Ground-state bootstrap of two planar rotors with chiral coupling

The angles φⱼ have period 2π, and nⱼ = −i ∂/∂φⱼ has no cut-off. H = n₁² + n₂² + V, with
  V = 6 sin(φ₁ − φ₂) − 6 cos 2φ₂ + cos 3φ₂.
Bound the ground energy E₀ on both sides.

Bounds are rounded outwards (lower ones down, upper ones up). Gaps and growth factors come from the printed numbers.

The ground state is invariant under (φ₁, φ₂) → (−φ₁ + π, −φ₂). For an angle θ, write i[H, θ] = 2κm with [θ, m] = i, and V′ = i[m, V]. The stationarity of m sin tθ is the recursion 2κt⟨m cos tθ m⟩ = ⟨V′ sin tθ⟩ − ½κt³⟨cos tθ⟩. For instance, at t = 1:
  θ = φ₁ − φ₂: κ = 2, m = 0.5n₁ − 0.5n₂, V′ = 6 cos(φ₁ − φ₂) − 6 sin 2φ₂ + 1.5 sin 3φ₂
    ⟨m cos θ m⟩ = (12⟨cos(φ₁ + φ₂)⟩ − 4⟨cos(φ₁ − φ₂)⟩ − 3⟨cos(φ₁ + 2φ₂)⟩ + 12⟨sin(2φ₁ − 2φ₂)⟩ − 12⟨cos(φ₁ − 3φ₂)⟩ + 3⟨cos(φ₁ − 4φ₂)⟩)/16
  θ = 3φ₂: κ = 9, m = (1/3)n₂, V′ = −2 cos(φ₁ − φ₂) + 4 sin 2φ₂ − sin 3φ₂
    ⟨m cos θ m⟩ = (−1 + 4⟨cos φ₂⟩ − 2⟨sin(φ₁ + 2φ₂)⟩ − 9⟨cos 3φ₂⟩ + 2⟨sin(φ₁ − 4φ₂)⟩ − 4⟨cos 5φ₂⟩ + ⟨cos 6φ₂⟩)/36
  θ = 2φ₂: κ = 4, m = 0.5n₂, V′ = −3 cos(φ₁ − φ₂) + 6 sin 2φ₂ − 1.5 sin 3φ₂
    ⟨m cos θ m⟩ = (12 − 3⟨cos φ₂⟩ − 6⟨sin(φ₁ + φ₂)⟩ − 8⟨cos 2φ₂⟩ + 6⟨sin(φ₁ − 3φ₂)⟩ − 12⟨cos 4φ₂⟩ + 3⟨cos 5φ₂⟩)/32

For a real periodic F, H is the local energy ε = (H exp F)/exp F plus a positive form in the operators ∂ⱼ − ∂ⱼF. Take
  F = −0.8 sin(φ₁ − φ₂) + 0.7 cos 2φ₂
  ∂₁F = −0.8 cos(φ₁ − φ₂)
  ∂₂F = 0.8 cos(φ₁ − φ₂) − 1.4 sin 2φ₂
  ε = −1.62 + 1.12 sin(φ₁ + φ₂) + 4.4 sin(φ₁ − φ₂) − 3.2 cos 2φ₂ + cos 3φ₂ − 0.64 cos(2φ₁ − 2φ₂) − 1.12 sin(φ₁ − 3φ₂) + 0.98 cos 4φ₂
A sum of squares proves ε ≥ −8.7, so E₀ ≥ −8.7. With more harmonics,
  F = −0.38 sin(φ₁ + φ₂) − 1.04 sin(φ₁ − φ₂) + 0.76 cos 2φ₂ − 0.04 cos 3φ₂ + 0.04 sin(φ₁ − 3φ₂) − 0.03 cos 4φ₂
  ε = −2.4036 + 0.0144 sin φ₁ + 0.168 cos φ₂ + 0.8352 sin(φ₁ + φ₂) + 4.3152 sin(φ₁ − φ₂) − 2.6112 cos 2φ₂ − 0.1248 sin(φ₁ + 2φ₂) − 0.0456 sin(φ₁ − 2φ₂) + 0.64 cos 3φ₂ − 0.1444 cos(2φ₁ + 2φ₂) − 1.112 cos(2φ₁ − 2φ₂) − 0.7024 sin(φ₁ + 3φ₂) − 1.2264 sin(φ₁ − 3φ₂) + 0.6448 cos 4φ₂ + 0.0456 sin(φ₁ + 4φ₂) + 0.1248 sin(φ₁ − 4φ₂) − 0.1824 cos 5φ₂ + 0.1664 cos(2φ₁ − 4φ₂) + 0.0456 sin(φ₁ + 5φ₂) + 0.3072 sin(φ₁ − 5φ₂) − 0.1752 cos 6φ₂ − 0.0144 sin(φ₁ − 6φ₂) + 0.0144 cos 7φ₂ − 0.008 cos(2φ₁ − 6φ₂) − 0.0144 sin(φ₁ − 7φ₂) + 0.0072 cos 8φ₂
Now ε ≥ −7.81, so E₀ ≥ −7.81.

At level L, an operator O combines products of up to L of V's exponentials, and of up to L − 1 with one nⱼ. Every state has ⟨O†O⟩ ≥ 0, and the ground state is stationary and has ⟨O†[H, O]⟩ ≥ 0 too. The least and greatest ⟨H⟩ that they allow bound E₀, by exactly checked semidefinite duals. The gap is from the lower bound to the best trial energy, relative to the zero-point energy, E₀ − min V ≈ 5.62.

L | operators | lower, from ⟨O†O⟩ alone | lower | upper | gap | seconds
1 | 9 | −8.05 | −7.90 | none | 0.092 | 0.08
2 | 39 | −7.3930 | −7.3873 | −5.34 | 5.4×10⁻⁴ | 0.8
3 | 107 | −7.3854 | −7.38438 | −6.37 | 2.5×10⁻⁵ | 20

Trial states give E₀ ≤ −7.28 (a product state) and E₀ ≤ −7.38424 (all |nⱼ| ≤ 15). With constraints left out at level 2:

restriction | lower | distance from the best trial energy grows by
only multiples of one term's angle | −7.396 | ×3.8
⟨O†[H, O]⟩ ≥ 0 only at level 1, stationarity kept | −7.3921 | ×2.6
no product of two exponentials | −7.419 | ×11
no new operator uses φ₁ − φ₂ | −7.51 | ×41
no new operator uses 3φ₂ | −7.400 | ×5.2

The constraints bound other means too. The last two columns are uncertified.

mean of | certified at level 2, with ⟨H⟩ ≤ the trial energy | an optimum of ⟨O†O⟩ ≥ 0 at level 1 | product state
sin(φ₁ − φ₂) | [−0.8191, −0.8167] | −0.82 | −0.79
cos 3φ₂ | [−0.5332, −0.5276] | −0.61 | −0.55
cos 2φ₂ | [0.7510, 0.7532] | 0.75 | 0.77
n₁² | [0.735, 0.750] | 0.61 | 0.77
n₁n₂ | [−0.2428, −0.2355] | −0.21 | 0 within 10⁻⁴
n₂² | [1.821, 1.833] | 1.38 | 1.86

The harmonic approximation min V + ½Σω, with min V ≈ −13 and ω ≈ 3.14, 8.95, gives −6.955, which is provably too high.